Sobolev's inequality for an ellipsoidal well

A particle in three dimensions has H = −∇² − λv (ħ²/2m = 1), with v = 1/(s + 1)⁴ and s² = 3x² + y² + yz + z². Enclose the coupling λ* above which it binds.

Bounds are rounded outwards (lower ones down, upper ones up). Their gap and ratio come from the rounded numbers as printed.

Sobolev's inequality ∫|∇ψ|² ≥ 3(π/2)^(4/3)‖ψ‖₆² and Hölder's exclude binding while λ(∫v^(3/2))^(2/3) ≤ 3(π/2)^(4/3). The form s² has the matrix [[3, 0, 0], [0, 1, 1/2], [0, 1/2, 1]], with determinant 9/4 and trace 5. As ∫s²v^(3/2) ds = 1/30, ∫v^(3/2) = 4π·(1/30)/√(9/4) = 4π/45, and λ* ≥ 3(2025π²/256)^(1/3) > 12.82.

For a trial function f(s), cut off far out, |∇s|² averages to a third of the trace. Here f = 1/(s + 1) has ∫s²f′² ds = 1/3 and ∫s²vf² ds = 1/30, so λ* ≤ (5/3)·(1/3)/(1/30) = 50/3 < 16.67.

So 12.82 ≤ λ* ≤ 16.67, a gap of 23% of the upper bound. The bounds' ratio is 1.30, of which a factor 1.27 is the arithmetic over the geometric mean of the matrix's eigenvalues.